The lowest ²P° level of Fe²³⁺, by projecting the repulsion

Fe²³⁺ has three electrons around a clamped point nucleus of charge Z = 26. In the continuum, H = Σᵢ(pᵢ²/2 − 26/rᵢ) + Σᵢ<ⱼ 1/rᵢⱼ hartree. The sector ²P° has spin 1/2, L = 1 and odd parity, with multiplets at E₁ ≤ E₂ ≤ …. Enclose E₁.

Bounds and ranges are rounded outwards (lower ends down, upper ends up), with the blocks' levels rounded down. The shares kept and each step's gap come from the printed numbers.

Without repulsion the orbitals lie at −338/n², and ²P° begins with 1s²2p at −760.5; 1s²3p at −713.556. So E₁ ≥ −760.5. As Z → ∞ the lowest level becomes 1s²2p. The hydrogenic Slater integrals of 1s²2p, in units of Z, are F⁰ = 5/8 for 1s²; F⁰ = 59/243, G¹ = 112/2187 for 1s2p.

For a projector P on pair functions, Cauchy–Schwarz gives 1/r₁₂ ≥ P(P r₁₂ P)⁻¹P (Bazley). With a single function this replaces ⟨1/r₁₂⟩ by 1/⟨r₁₂⟩. At Z = 26 the three pairs of 1s²2p ²P° are:
pair | number | ⟨1/r₁₂⟩ | ⟨r₁₂⟩ | share kept
1s² ¹S | 1 | F⁰ = 16.25 | 0.08413 | 73%
1s2p ³P° | 3/2 | F⁰ − G¹/3 = 5.869 | 0.2070 | 82%
1s2p ¹P° | 1/2 | F⁰ + G¹/3 = 6.757 | 0.1965 | 75%
Summed over pairs, that keeps 21.7 of a repulsion of 28.4.

Let P cover all pairs from 1s, 2p, so that an electron outside this set feels no repulsion. Lower all omitted orbitals of each l to the first of them, written for instance ≥3p (Fox). This comparison Hamiltonian splits into blocks. The inner block, with all three in the set, has two states, starting at −738.778. The others have infinitely degenerate levels. Here are the lowest few, one for each symmetry of the core, which is named by its largest component:
1s² ¹S + ≥3p: −664.070 − 338/9 ≥ −701.626
1s2p ³P° + ≥2s: −417.669 − 338/4 ≥ −502.169
No such block undercuts −738.778, so E₁ ≥ −738.778.

Next we add hydrogenic shells or compact orbitals r^(l+j) exp(−52r), j = 0, 1, …, whose one-electron levels are also replaced by lower bounds. Compact (1,1) means one s and one p in all. At each step E₁ lies above the lesser of the two block columns, and below full CI in the same orbitals, all verified in interval arithmetic. Gaps are relative to 27.909, the best CI energy's rise above −760.5, and times leave out the integrals and the other moves.
step | added | states | inner block's lowest level | lowest other block | CI | gap | seconds | other moves tried, and their gaps
1 | 1s, 2p | 2 | −738.778 | ¹S + ≥3p at −701.626 | −732.069 | 24% | 0.07 | –
2 | compact (1,1) | 16 | −735.220 | ¹S + ≥3p at −698.605 | −732.160 | 11% | 0.03 | 3p: 22%
3 | compact (2,2,1) | 81 | −734.004 | ¹S + ≥3p at −698.025 | −732.293 | 6.1% | 0.06 | 3p: 9.1%
4 | compact (3,3,2,1) | 297 | −733.431 | ¹S + ≥3p at −697.858 | −732.388 | 3.7% | 0.2 | 3p: 4.7%; 3d: 6.0%
5 | compact (5,4,3,2) | 864 | −733.145 | ¹S + ≥3p at −697.773 | −732.460 | 2.5% | 0.2 | 3p: 2.7%; 3d: 3.7%
6 | compact (7,6,5,4,3) | 4151 | −732.886 | ¹S + ≥3p at −697.678 | −732.544 | 1.2% | 0.6 | 3p: 1.8%; 3d: 2.4%
7 | 3p | 4704 | −732.860 | ¹S + ≥4p at −681.247 | −732.586 | 0.98% | 0.8 | 3d: 1.2%
8 | 4p | 5313 | −732.855 | ¹S + ≥5p at −673.641 | −732.591 | 0.95% | 0.9 | 3d: 0.97%
Thus −732.855 ≤ E₁ ≤ −732.591, from step 8.

These diagnostics are uncertified, and use unrounded values. The last CI state's repulsion of 27.4 comes mainly from the pair symmetries below. The fourth column is the share that the projection misses in each step's own CI state. The last is how far the lowest inner level, whichever state that then is, falls if this symmetry's repulsion is dropped.
symmetry | pairs | repulsion | missed at steps 1–8 | fall
¹S | 1.00 | 15.9 | 27%, 6.6%, 3.4%, 2.4%, 1.9%, 1.3%, 1.3%, 1.3% | 15.9
³P° | 1.50 | 8.31 | 18%, 11%, 5.4%, 2.3%, 0.97%, 0.19%, 0.13%, 0.12% | 8.45
¹P° | 0.50 | 3.15 | 25%, 15%, 6.7%, 3.1%, 1.9%, 0.81%, 0.75%, 0.75% | 3.16
In all 0.25 is missed, 86% of it in ¹S pairs, against a last gap of 0.264. Traces aside, the CI state (in brackets, the inner block's) has 2.000 (2.000) s and 1.000 (1.000) p electrons, and in unscreened orbitals it includes 99.4% (99.4%) 1s²2p and 0.41% (0.40%) 1s²3p.

The ²P° continuum starts at the lowest ¹S level of Fe²⁴⁺, which a separate calculation puts in [−659.91, −659.90]. So E₁ is bound by 72.68 to 72.96 hartree (1977.7 to 1985.4 eV). With the inner block's next level in place of its lowest, the lower bound on E₂ first clears −732.591 at step 1, with −701.626, and reaches −692.408 at step 8, which proves E₂ − E₁ ≥ 40.183.

Beyond first order, Δ = E₁ + (9/8)Z² − 1.09353Z lies in [−0.787, −0.522]. Projection and CI at other charges give:
Si¹¹⁺, Z = 14 (1s, 2p–5p + 25 compact): E₁ in [−205.856, −205.718], Δ in [−0.666, −0.527]
Ar¹⁵⁺, Z = 18 (1s, 2p–5p + 25 compact): E₁ in [−345.521, −345.342], Δ in [−0.705, −0.525]